33 particles with the Coulomb repulsion 1/r in a periodic 2D cell

33 identical classical particles lie in a periodic cell of area 33, which is a square. They and their images interact by v(r) = 1/r, in a uniform neutralizing background. Enclose e₀, the least value of the energy per particle e.

Bounds, including those on the frustration, are rounded outwards (lower ones down, upper ones up) after allowing for numerical error, which can move even a round value. Gaps come from the printed bounds.

The edges are 5.745, 5.745, and the wave exp(2πik·x) with indices (n₁ n₂) has k² = q/33, where q = n₁² + n₂². Take Ewald's split v = s + w with s = erfc(√π r)/r, and let a hat denote the Fourier transform. Then e = b + ½ Σ s(r) + ½ Σ m ŵ(k). The first sum is over a particle's partners and images, averaged over particles, and the second over k ≠ 0, with m = |Σ exp(2πik·x)|²/1089. The constant is b = [−ŝ(0) − w(0)]/2 = −2. Both sums are nonnegative, so e₀ ≥ −2.0001.

A Bravais lattice fits if its reciprocal basis has integer indices with determinant ±33. The best found are:
basis | q | first three r (partners) | ½ Σ s | ½ Σ m ŵ | e, at most
(5 −3) (1 6) | 34, 37 | 1.015 (2), 1.059 (2), 1.168 (2) | 0.02124 | 0.02124 | −1.95752
(5 2) (4 −5) | 29, 41 | 0.937 (2), 1.115 (2), 1.231 (2) | 0.0264 | 0.0264 | −1.9472
(1 5) (6 −3) | 26, 45 | 0.888 (2), 1.168 (2), 1.267 (2) | 0.03352 | 0.03352 | −1.9329
(4 3) (3 −6) | 25, 45 | 0.87 (2), 1.168 (2), 1.326 (2) | 0.03713 | 0.03713 | −1.9257
None of 304 numerical descents beats the first.

Following Delsarte and Yudin, move a function g(x) = Σ g_k cos(2πk·x)/33 from the first sum to the second. Both stay nonnegative if g lies below s summed over images and g_k ≥ −ŵ(k), and the bound rises by [g₀ − g(0)]/2. Linear programs find g, and Taylor bounds on boxes prove the inequality. Gaps are relative to the 0.0425 between b and the upper bound. Unused waves have g_k = 0, so their ½ Σ m ŵ is dropped, which is listed for the best trial on the same scale. The relaxed (dual) optimum can give an unused wave an impossible m ≤ −0.002, and the first with k² < 5.5 is named.
q up to | waves | lower bound | gap | dropped | violated | seconds
10 | 36 | −1.9956 | 90% | 50% | m(3 2) = −0.52 | 0.08
20 | 68 | −1.9831 | 60% | 50% | m(4 3) = −0.22 | 0.2
36 | 112 | −1.9807 | 55% | 25% | m(7 0) = −0.079 | 0.09
73 | 232 | −1.96051 | 7.0% | under 0.1% | m(7 5) = −0.20 | 0.2
109 | 348 | −1.95996 | 5.7% | under 0.1% | m(11 0) = −0.013 | 0.3
164 | 516 | −1.95996 | 5.7% | under 0.1% | m(11 7) = −0.0042 | 0.5
So −1.95996 ≤ e₀ ≤ −1.95752.

Some waves of the best certificate, with m averaged over those related by symmetry (uncertified; 0 means zero within the solvers' tolerance):
indices | number | q | k | ŵ | ŵ + g_k | m, relaxed | m, trial
(1 0) | 4 | 1 | 0.174 | 3.81 | 3.83 | 0 | 0
(1 1) | 4 | 2 | 0.246 | 2.18 | 2.20 | 0 | 0
(2 0) | 4 | 4 | 0.348 | 1.10 | 1.10 | 0 | 0
(4 2) | 8 | 20 | 0.778 | 0.0655 | 0.0403 | 0 | 0
(4 3) | 8 | 25 | 0.870 | 0.0335 | 0.0127 | 0 | 0
(5 0) | 4 | 25 | 0.870 | 0.0335 | 0.0128 | 0 | 0
(5 1) | 8 | 26 | 0.888 | 0.0294 | 0.00978 | 0 | 0
(5 2) | 8 | 29 | 0.937 | 0.0200 | 0.0038 | 0 | 0
(4 4) | 4 | 32 | 0.985 | 0.0138 | 0.00074 | 0 | 0
(5 3) | 8 | 34 | 1.015 | 0.0108 | 0 | 0.099 | 0.25
(6 0) | 4 | 36 | 1.044 | 0.00847 | 3.2×10⁻⁵ | 0 | 0
(6 1) | 8 | 37 | 1.059 | 0.00751 | 0 | 0.28 | 0.25
(6 2) | 8 | 40 | 1.101 | 0.00525 | 0 | 0.16 | 0
(5 4) | 8 | 41 | 1.115 | 0.00467 | 0 | 0.22 | 0
(6 3) | 8 | 45 | 1.168 | 0.00293 | 0.00076 | 0 | 0.25
(7 0) | 4 | 49 | 1.219 | 0.00185 | 0.0015 | 0 | 0
(5 5) | 4 | 50 | 1.231 | 0.00165 | 0.0016 | 0 | 0
(7 1) | 8 | 50 | 1.231 | 0.00165 | 0.0017 | 0 | 0
(6 4) | 8 | 52 | 1.255 | 0.00132 | 0.0019 | 0 | 0
(7 2) | 8 | 53 | 1.267 | 0.00118 | 0.0019 | 0 | 0
Over all waves, and from unrounded values, the trial's ½ Σ (ŵ + g_k) m is 38% of the gap, with 31% from (6 3), and its pairs' s − g is the rest.

The infinite triangular crystal has e = −1.960516. This cell provably frustrates it, by between 0.00055 and 0.0030 per particle.